Three bosons in a quartic double well, in one dimension

Three bosons (ħ = m = 1) move in the continuum on the whole line, in the potential v(x) = 0.25x⁴ − 2x². They have the Gaussian repulsion w(r) = 2 exp(−4r²). E is the lowest level, and E′ the second level.

Bounds, including those on v, orbital energies and Onsager's cost, are rounded outwards (lower ones down, upper ones up). Tabulated gaps come from the printed numbers.

Cutting the line at ±5 with Neumann conditions can only lower E, and v ≥ 106.250 outside. With one, two or three particles out there, their repulsion dropped and the rest bounded as below, the energy is at least −5.314 + 106.250 = 100.936, −2.662 + 2 × 106.250 = 209.838 or 3 × 106.250 = 318.750. So a lower bound for |x| < 5 holds on the whole line, up to 100.936.

Inside the cuts, orbitals 1 to 5 have energies of at least −2.662, −2.652, −0.511, −0.181, 1.169. Dropping w gives E ≥ −3 × 2.662 = −7.986.

Onsager: w is positive definite, so the three particles with countercharges 0.7, 0.1 and 0.7 at −2, 0 and 2 have energy ≥ 0, self-terms included. In place of their repulsion, v gains 0.7w(|x + 2|) + 0.1w(|x|) + 0.7w(|x − 2|), at a cost of ½(3 + 0.7² + 0.1² + 0.7²)w(0) + 0.14w(2) + 0.49w(4) ≤ 3.991. The new levels inside the cuts give E ≥ −3 × 1.876 − 3.991 = −9.619, worse than dropping w.

A preliminary trial state gives E ≤ −7.1. Bazley's inequality w ≥ P[P(w + c)⁻¹P]⁻¹P − c holds for any projection P and shift c > 0. If P keeps the orbital products with energy under the cutoff −7.1 + 3c, all others stay at or above −7.1, and a finite matrix gives the bound. Projected singly, the pairs in the orbitals (1,1,1), even or odd under exchange, would trade means for harmonic means:
pair | number | ⟨w⟩ | 1/⟨1/(w + 0.3)⟩ − 0.3
(1,1) even | 3 | 0.482 | 0.133
First order is about −7.986 + 3 × 0.482 ≈ −6.540. The cutoff −6.2 keeps four states and gives −7.499. The best trial state's main configurations in the first eight orbitals have these uncertified weights.
orbitals | energy | in that matrix's lowest state | in the best trial state
(1,1,1) | −3 × 2.662 = −7.986 | 0.7602 | 0.7384
(1,2,2) | −2.662 − 2 × 2.652 = −7.966 | 0.2398 | 0.2372
(2,2,3) | −2 × 2.652 − 0.511 = −5.815 | left out | 0.0053
(1,1,3) | −2 × 2.662 − 0.511 = −5.835 | left out | 0.0048
(2,3,4) | −2.652 − 0.511 − 0.181 = −3.344 | left out | 0.0026
(1,1,5) | −2 × 2.662 + 1.169 = −4.155 | left out | 0.0023
(2,2,5) | −2 × 2.652 + 1.169 = −4.135 | left out | 0.0022
all others | – | under 0.0005 | 0.0072

Rayleigh–Ritz with walls at ±5 gives upper bounds, and gaps are relative to w's effect, 0.880.
c | cutoff | Neumann states | lower | upper | gap | time
0.3 | −6.2 | 4 | −7.50 | −7.01 | 56% | 30 ms
0.7 | −5 | 10 | −7.35 | −7.03 | 36% | 30 ms
2 | −1.1 | 31 | −7.161 | −7.091 | 8.0% | 40 ms
5 | 7.9 | 133 | −7.1129 | −7.1036 | 1.1% | 50 ms
10 | 22.9 | 435 | −7.10658 | −7.10598 | 0.068% | 0.12 s
20 | 52.9 | 1564 | −7.106166 | −7.106153 | 0.0015% | 1.4 s
At the fixed cutoff 22.9, c = 0.5 gives −7.11310, c = 5 gives −7.10711, c = 10 gives −7.10658 and c = 11 gives only the omitted states' 22.9 − 3 × 11 = −10.1. Altogether −7.106166 ≤ E ≤ −7.106153. Even without w, the enclosures of the orbital energies would leave a gap of 8.2×10⁻⁶.

The same method encloses the other states.
state | bound without w (inside the cuts) | main orbitals and weight | lower | upper | minus E
second level | −7.976 | (2,2,2), 73% | −7.057635 | −7.057621 | [0.048518, 0.048545]
third level | −7.966 | (1,2,2), 66% | −5.43211 | −5.43200 | [1.674043, 1.674166]

Other repulsions give:
w | E | E′ − E
0.2 exp(−4r²) | [−7.88431, −7.88428] | [0.02124, 0.02130]
0.5 exp(−4r²) | [−7.74397, −7.74389] | [0.02441, 0.02458]
exp(−4r²) | [−7.51939, −7.51915] | [0.03062, 0.03111]
3 exp(−4r²) | [−6.74581, −6.74501] | [0.07364, 0.07536]